The 3dσ level of PN²¹⁺ at R = 0.3 bohr

An electron in ℝ³ has H = −½Δ − 15/r_A − 7/r_B in atomic units, with A and B fixed 0.3 apart. In ξ = (r_A+r_B)/0.3 and η = (r_B−r_A)/0.3, 3dσ has axial angular momentum m = 0, no node in ξ and 2 nodes in η. We enclose the 3dσ eigenvalue E.

Bounds are rounded outwards (lower ones down, upper ones up). Gaps and percentages come from the printed numbers, unless stated otherwise.

At R = 0 the level is the 3d state of charge 22, at −242/9. 1sσ, 2pσ and 3dσ never cross, so at large R they end at −225/2 (n = 1 on A), −225/8 (n = 2 on A) and −49/2 (n = 1 on B), 3dσ with parabolic numbers n₁ = 0, n₂ = 0. The united-atom series −242/9 − (968/27)R² estimates −30.1, without proof.

With E = −(200/9)p², 2r_Ar_B(H−E) splits into
X = −∂(ξ²−1)∂ + p²(ξ²−1) − 6.6ξ on ξ > 1 and Y = −∂(1−η²)∂ + p²(1−η²) − 2.4η on |η| < 1.
Let α be X's lowest eigenvalue, and β Y's third. Both grow with p, and they cancel at the p of 3dσ. So any p and λ with α ≥ λ ≥ −β prove E ≥ −(200/9)p², and the reverse inequalities prove the reverse.

For a lower bound take p = 1.195 and λ = −6.8, and put ν = 6.6/2p = 660/239 and x = 2.39(ξ−1). Expand in Laguerre functions, f = e^(−x/2) Σ cₖLₖ(x). X is the diagonal 4.78(k+1/2) − ν(ν−1) − 6.6, plus D†D with D = x d/dx + x/2 − 421/239. D†D is a sum of squares that link neighbouring k. Dropping the squares that reach k ≥ 3 can only lower X + 6.8. It leaves a diagonal tail ≥ 12.0 and this form, exact in the proof and rounded here:
−2.274c₀² + 2.506c₁² + 7.286c₂² + (1.762c₀ + c₁)² + (0.7615c₁ + 2c₂)².
Gaussian elimination, here and below on the exact form, gives the pivots 0.828 (c₀), 0.340 (c₁), 4.47 (c₂). Each negative one counts an eigenvalue under λ, and with no negative pivot, α ≥ −6.8.

On series Σ (2l+1)uₗPₗ(η) of Legendre polynomials, Y − 6.8 has the form Σ [(2l+1)(l²+l−9.2)uₗ² + 2.4(l+1)(uₗ−uₗ₊₁)² + 1.428025(l+1)(l+2)(uₗ−uₗ₊₂)²/(2l+3)]. Dropping the squares that reach l ≥ 6 leaves a tail ≥ 32.8 and this symmetric 6×6 band matrix:
l | diagonal | to l+1 | to l+2 | pivot
0 | −5.848 | −2.4 | −0.9520 | −5.85
1 | −12.69 | −4.8 | −1.714 | −11.7
2 | −0.5999 | −7.2 | −2.448 | 1.22
3 | 41.29 | −9.6 | −3.173 | 6.23
4 | 121.2 | −12 | – | 32.9
5 | 244.0 | – | – | 225
With 2 negative pivots, β ≥ 6.8 and E ≥ −(200/9)(1.195)² ≥ −31.74.

For an upper bound keep every square, but set the coefficients with k ≥ 3 or l ≥ 6 to zero, which can only raise α and β. At p = 1.19, λ = −6.81 and ν = 330/119, X + 6.81 gives
−2.327c₀² + 2.433c₁² + 7.193c₂² + (1.773c₀ + c₁)² + (0.7731c₁ + 2c₂)² + (−0.2269c₂)²,
which is about −0.80 at (c₀, c₁, c₂) = (13, −6, 1), so α < −6.81. Y − 6.81 gives Σ [(2l+1)(l²+l−9.21)uₗ² + 2.4(l+1)(uₗ−uₗ₊₁)² + 1.4161(l+1)(l+2)(uₗ−uₗ₊₂)²/(2l+3)]:
l | diagonal | to l+1 | to l+2 | pivot
0 | −5.866 | −2.4 | −0.9441 | −5.87
1 | −12.73 | −4.8 | −1.699 | −11.7
2 | −0.6783 | −7.2 | −2.428 | 1.13
3 | 41.18 | −9.6 | −3.147 | 3.38
4 | 125.0 | −12 | – | −46.1
5 | 262.8 | – | – | 285
With 3 negative pivots, β < 6.81 and E < −31.46.

Keeping N Laguerre and L Legendre terms, and tuning p, gives these bounds on E. The spreads are the distances between the two bounds on α, and on β, at the true p.
N | L | α spread | β spread | lower | upper | gap/(−E) | time
0 | 0 | – | – | −90.6 | none | – | 7 ms
2 | 4 | 0.1 | 0.5 | −35.1 | −31.1 | 13% | 8 ms
3 | 6 | 0.0002 | 0.0008 | −31.5450 | −31.5392 | 0.018% | 7 ms
4 | 8 | 5×10⁻⁶ | 1×10⁻⁷ | −31.539762 | −31.539731 | 9.8×10⁻⁵% | 6 ms
5 | 8 | 3×10⁻⁷ | 1×10⁻⁷ | −31.5397463 | −31.5397435 | 8.9×10⁻⁶% | 7 ms
The first row, with no squares, solves 2p + 3.3/p − 10.89/p² = 3. With long cuts but one whole group of squares omitted, the bound is −53.8 without 2.4(1−η) (71% too low), −43.2 without D†D (37% too low) and −36.8 without p²(1−η²) (17% too low). The estimate −30.1 was 4.6% too high.

Uncertified, the eigenfunctions of X and Y for 3dσ have ⟨ξ⟩ = 1.931, ⟨ξ²⟩ = 4.309, ⟨η⟩ = −0.099 and ⟨η²⟩ = 0.522. So ⟨1/r_A⟩ = (20/3)(1.931 − 0.099)/(4.309 − 0.522) = 3.23, ⟨1/r_B⟩ = (20/3)(1.931 + 0.099)/(4.309 − 0.522) = 3.57. Their unrounded values give ⟨−½Δ⟩ = 41.9 and, by the virial theorem, dE/dR = −34.

Changing the number of ξ nodes from 0, cuts that reach a gap of 0.01% before rounding give:
level | ξ, η nodes | p | N | L | E
3dσ | 0, 2 | 1.2 | 3 | 7 | [−31.541, −31.539]
4dσ | 1, 2 | 0.87 | 5 | 6 | [−16.974, −16.972]
5dσ | 2, 2 | 0.69 | 7 | 6 | [−10.595, −10.594]
6dσ | 3, 2 | 0.57 | 12 | 6 | [−7.2407, −7.2406]
7dσ | 4, 2 | 0.49 | 20 | 6 | [−5.2608, −5.2607]
Written as −484/(2(n−δ)²), their midpoints have the quantum defects δ ≈ 0.230, 0.224, 0.221, 0.219 and 0.218.